The band edge of a layered potential

(a) A particle on the line has H = −d²/dx² + V (ħ²/2m = 1). V is periodic, and each period has layers of widths w = (1, 1, 1, 1/2, 1) and heights h = (0, 16, 1, 2, 3). Enclose the bottom E₀ of the spectrum.
(b) As in (a), with h = (0, 16, 3, 2, 3).

Bounds are rounded outwards (lower ones down, upper ones up), the free gap is rounded down, and the rank-one test's sum is rounded up. Percentages come from the rounded numbers as printed.

(a) The bottom belongs to a periodic function, and H ≥ V + W′ − W² for any W. The mean of V is μ = (16 + 1 + 1 + 3)/(9/2) = 14/3, an upper bound. With W′ = μ − V, W passes the interfaces at 0, 14/3, −20/3, −3, −5/3, 0 plus a constant, so centring it gives E₀ ≥ 14/3 − (17/3)² = −247/9 > −27.45, no better than min V.

On one period −d²/dx² ≥ Δ(1 − |1⟩⟨1|), with Δ ≤ 4π²/(Σw)², the free gap, and |1⟩ the normalized constant. By Cauchy–Schwarz, H ≥ E if E < Δ and Σw/(h + Δ − E) ≤ Σw/Δ. Here 16π²/81 > 15/8 = Δ, and E = 1 passes the rank-one test: 8/7 + 8/135 + 8/15 + 4/23 + 8/31 ≤ 2.17 ≤ 12/5. So E₀ ≥ 1.

For an upper bound let g be periodic with mean zero and g″ = V − μ, so that ∫Vg = −∫g′². At depth t in each layer, the first-order correction is
  g = 29/18 − 11t/9 − 7t²/3: ∫g′² = 1171/81, ∫g² = 5507/4860
  g = −35/18 − 53t/9 + 17t²/3: ∫g′² = 871/81, ∫g² = 44627/4860
  g = −13/6 + 49t/9 − 11t²/6: ∫g′² = 1147/81, ∫g² = 5387/4860
  g = 13/9 + 16t/9 − 4t²/3: ∫g′² = 56/81, ∫g² = 1936/1215
  g = 2 + 4t/9 − 5t²/6: ∫g′² = 31/81, ∫g² = 3691/972
In all ∫g′² = 364/9, ∫g² = 454/27 and ∫(V − μ)g² = 34076/405. So 1 + (1/4)g gives E₀ ≤ 14/3 + (−637/36 + 8519/1620)/(9/2 + 227/216) = 14546/5995 < 2.43.

So 1.00 ≤ E₀ ≤ 2.43, a gap of 61% of the depth below V's mean (2.36). Numerically (uncertified) E₀ ≈ 2.305. On the same scale the lower bounds −27.45 and 1.00 miss it by 1261% and 55%, and the upper bounds 4.67 and 2.43 by 100% and 5.3%.

(b) The mean of V is μ = (16 + 3 + 1 + 3)/(9/2) = 46/9, an upper bound. With W′ = μ − V, W passes the interfaces at 0, 46/9, −52/9, −11/3, −19/9, 0 plus a constant, so centring it gives E₀ ≥ 46/9 − (49/9)² = −1987/81 > −24.54, no better than min V.

Here 16π²/81 > 15/8 = Δ, and E = 1 passes the rank-one test: 8/7 + 8/135 + 8/31 + 4/23 + 8/31 ≤ 1.9 ≤ 12/5. So E₀ ≥ 1.

At depth t in each layer, the first-order correction is
  g = 211/108 − 10t/9 − 23t²/9: ∫g′² = 3796/243, ∫g² = 3143/2160
  g = −185/108 − 56t/9 + 49t²/9: ∫g′² = 2548/243, ∫g² = 180223/19440
  g = −269/108 + 14t/3 − 19t²/18: ∫g′² = 3259/243, ∫g² = 26287/19440
  g = 121/108 + 23t/9 − 14t²/9: ∫g′² = 817/486, ∫g² = 17641/12960
  g = 217/108 + t − 19t²/18: ∫g′² = 91/243, ∫g² = 90607/19440
In all ∫g′² = 2245/54, ∫g² = 234577/12960 and ∫(V − μ)g² = 558281/7290. So 1 + (1/4)g gives E₀ ≤ 46/9 + (−15715/864 + 558281/116640)/(9/2 + 234577/207360) < 2.74.

So 1.00 ≤ E₀ ≤ 2.74, a gap of 66% of the depth below V's mean (2.65). Numerically (uncertified) E₀ ≈ 2.458. On the same scale the lower bounds −24.54 and 1.00 miss it by 1019% and 55%, and the upper bounds 5.12 and 2.74 by 100% and 11%.